Proving the ground-state spin of a seven-site cluster with 11 bonds as the repulsion varies

The seven sites have one orbital each, and the 11 bonds are 1–2–3–4–5, 6–7, 1–4, 1–5, 2–4, 2–5, 3–5 and 3–6. The Hamiltonian is H = −t Σ hᵢⱼ + U Σ nᵢ↑nᵢ↓, where hᵢⱼ = Σσ (c†ᵢσ cⱼσ + h.c.) hops along a bond. Here t = −1, so energies are in units of |t|.

E(S) is the finite model's lowest energy with six electrons and total spin S. Which spin is lowest at each point of 6 ≤ U ≤ 16?

Lower bounds are rounded down, intervals where the spin is proved are rounded inwards, and those that contain a crossing outwards. Percentages come from the printed intervals.

The one-electron levels are −1.946, −1 (three times), 0, 1.252 and 3.694, so six free electrons leave an open shell, with four in the three orbitals at −1. Values on a grid prove nothing in between, but each E is a minimum of functions linear in U, and so is concave. It therefore lies above the chord through any two lower bounds, between their points, and below the straight line ⟨H(U)⟩ of any one trial state, whose slope is that state's number of doubly occupied sites. The lower bounds below come from verified Cholesky factorizations (the numbers of multiplets are 588 for S = 1 and 140 for S = 2; 0.7 s in all), and the lines from the lowest state at each point, rounded upwards.

U | E(1) ≥ | line above E(1) | E(2) ≥ | line above E(2) | other spins ≥
6 | −4.8544 | −6.1119 + 0.2097U | −4.6358 | −5.4971 + 0.1436U | −4.3717
10 | −4.3008 | −5.196 + 0.0896U | −4.2680 | −4.8463 + 0.0579U | −3.9495
11 | −4.2189 | −5.0409 + 0.0748U | −4.2152 | −4.7445 + 0.0482U | −3.8892
12 | −4.1503 | −4.9049 + 0.0629U | −4.1710 | −4.6579 + 0.0406U | −3.8387
16 | −3.9668 | −4.4809 + 0.0322U | −4.0491 | −4.4143 + 0.0229U | −3.6994

The lines above E(2) from U = 12 and 16 meet at U ≈ 13.763, at a height of −4.0991. The nearest rival chord, under E(1), is at −4.0694 there and clears both ends too, so S = 2 on that whole interval. Between U = 11 and 12, the chord under E(2) minus the line −5.0409 + 0.0748U above E(1) goes from 0.0029 to −0.0277, which gives S = 1 from 11 up to 11.09. Between U = 12 and 11, the chord under E(1) minus the line −4.6579 + 0.0406U above E(2) goes from 0.0204 to −0.0076, which gives S = 2 from 12 down to 11.272. The points were chosen one at a time, each near the middle of a long stretch that was still open. Using every interval's chords and the lines from its two ends, they decide this much:

point added | proved | share of the range left open
6 and 16 | S = 1 on (6, 7.44); S = 2 on (14.77, 16) | 73%
12 | S = 1 on (6, 7.64); S = 2 on (11.74, 16) | 41%
10 | S = 1 on (6, 10.77); S = 2 on (11.42, 16) | 6.5%
11 | S = 1 on (6, 11.09); S = 2 on (11.23, 16) | 1.4%

The triplet and the quintet cross somewhere in 11.09 ≤ U ≤ 11.23. At U = 11 their lines' slopes are 0.0748 and 0.0482, so raising U favours the quintet.